Is Seidl's plan optimal for two particles with a Lorentzian repulsion?

On a continuous line, the unit cells from x = 0 to 5 have constant densities ρ = A 0.9, B 0.5, C 0.25, D 0.2, E 0.15. Pairs at distance d repel with w = 16/(d² + 16). V is the least mean repulsion of any plan, a joint distribution of the 2 positions with density ρ.

Bounds on V are rounded outwards (lower ones down, upper ones up) after allowing for numerical error, which can lower even a round value, and percentages come from the printed numbers. Numbers after “at least” are rounded down, and those after “within” up, as is the constant κ.

With ∫xρ = 3.2 and ∫x²ρ ≈ 8.57, the mean d² of a pair is at most 2(8.57 − 10.24/2) = 6.90, which would need a fixed centre of mass. As w is falling and convex in d², V ≥ 0.698.

The running totals of ρ are 0.9, 1.4, 1.65, 1.85, 2. Seidl's plan puts particles where they reach t and t + 1, for t uniform in (0, 1), moving linearly through
t | positions | repulsion, at the unrounded positions
0 | 0, 1.2 | 0.917
0.4 | 0.44, 2 | 0.869
0.65 | 0.72, 3 | 0.755
0.85 | 0.94, 4 | 0.632
0.9 | 1, 4.33 | 0.590
1 | 1.2, 5 | 0.526
Integrating over t gives V ≤ 0.7854568. The plan would be optimal if w were convex in d, but w is concave below d ≈ 2.31. The tangent at d = 4 stays under w down to 0, and using it on that stretch makes w convex and gives V ≥ 0.7399999. The two differ because neighbours come within 1.20.

A plan on cell centres becomes a continuous one, with the same distances, when all particles slide together across their cells. This one gives V ≤ 0.7854:
probability | cells | d | repulsion, rounded
0.3 | AB | 1 | 0.9412
0.25 | AC | 2 | 0.8000
0.2 | AD | 3 | 0.6400
0.15 | AE | 4 | 0.5000
0.1 | BB | 0 | 1.0000

For a lower bound, take any plan and round each coordinate up or down at random, independently and without bias, to a mesh of spacing h. That adds a variance of h²/6 on average, so if w″ ≤ κ the repulsion rises by at most κh²/6 for each pair. Here w″ peaks at d² = 16, and κ = 0.0313 suffices. Whatever the plan, each cell's weight goes equally to its ends, giving node occupations m. So for any potential u on the nodes, the rounded plan costs at least the mesh bound, Σmu + min(repulsion − Σu), minimized over all their configurations. For h = 1, with an optimal u rounded:
x = 0, 1, 2, 3, 4, 5: m = 0.45, 0.7, 0.375, 0.225, 0.175, 0.075; u = 0.3588, 0.5, 0.4412, 0.2812, 0.14, 0
Rounded down, Σmu is 0.76468 and the minimum is −0.00003, with particles at 1 and 2.

Finer meshes, with upper bounds from sliding plans across cells of side h (the best of which stands for V in gap/V), give
h | nodes | mesh bound | κh²/6, rounded up | V ≥ | V ≤ | gap/V | time
1 | 6 | 0.7646 | 0.0053 | 0.7593 | 0.7854 | 3.4% | 0.01 s
1/2 | 11 | 0.7690 | 0.0014 | 0.7676 | 0.7751 | 0.97% | <0.01 s
1/4 | 21 | 0.77122 | 0.00033 | 0.77089 | 0.77288 | 0.26% | 0.01 s
1/8 | 41 | 0.77180 | 0.00009 | 0.77171 | 0.77218 | 0.061% | 0.02 s
1/16 | 81 | 0.771930 | 0.000021 | 0.771909 | 0.772026 | 0.015% | 0.03 s
1/32 | 161 | 0.7719602 | 0.0000051 | 0.7719551 | 0.7719844 | 0.0038% | 0.07 s

In the finest mesh plan, particles can coincide, and the centre of mass has variance 0.25, against 0.50 in Seidl's. A particle's mean distance to its nearest neighbour, by its cell, is (uncertified)
cell | A | B | C | D | E
Seidl's plan | 1.91 | 1.82 | 1.92 | 2.67 | 3.44
mesh plan | 2.29 | 0.62 | 2.35 | 3.12 | 3.86

The best of these bounds are 0.7719551 ≤ V ≤ 0.7719844, so Seidl's plan is too high by at least 1.7%. Changing the range in w = s/(d² + s), and taking the better of the mesh h = 1/16 and the bounds from Seidl's plan:
s | V ≥ | V ≤ | Seidl's plan | which is
1 | 0.2302 | 0.2303 | 0.2303 | optimal, as the tangent at d = 1 leaves w unchanged at all its distances
6.25 | 0.60738 | 0.60758 | 0.61052 | too high by at least 0.48%
42.25 | 0.8856952 | 0.8857623 | 0.9008207 | too high by at least 1.7%
144 | 0.959964 | 0.959997 | 0.967588 | too high by at least 0.79%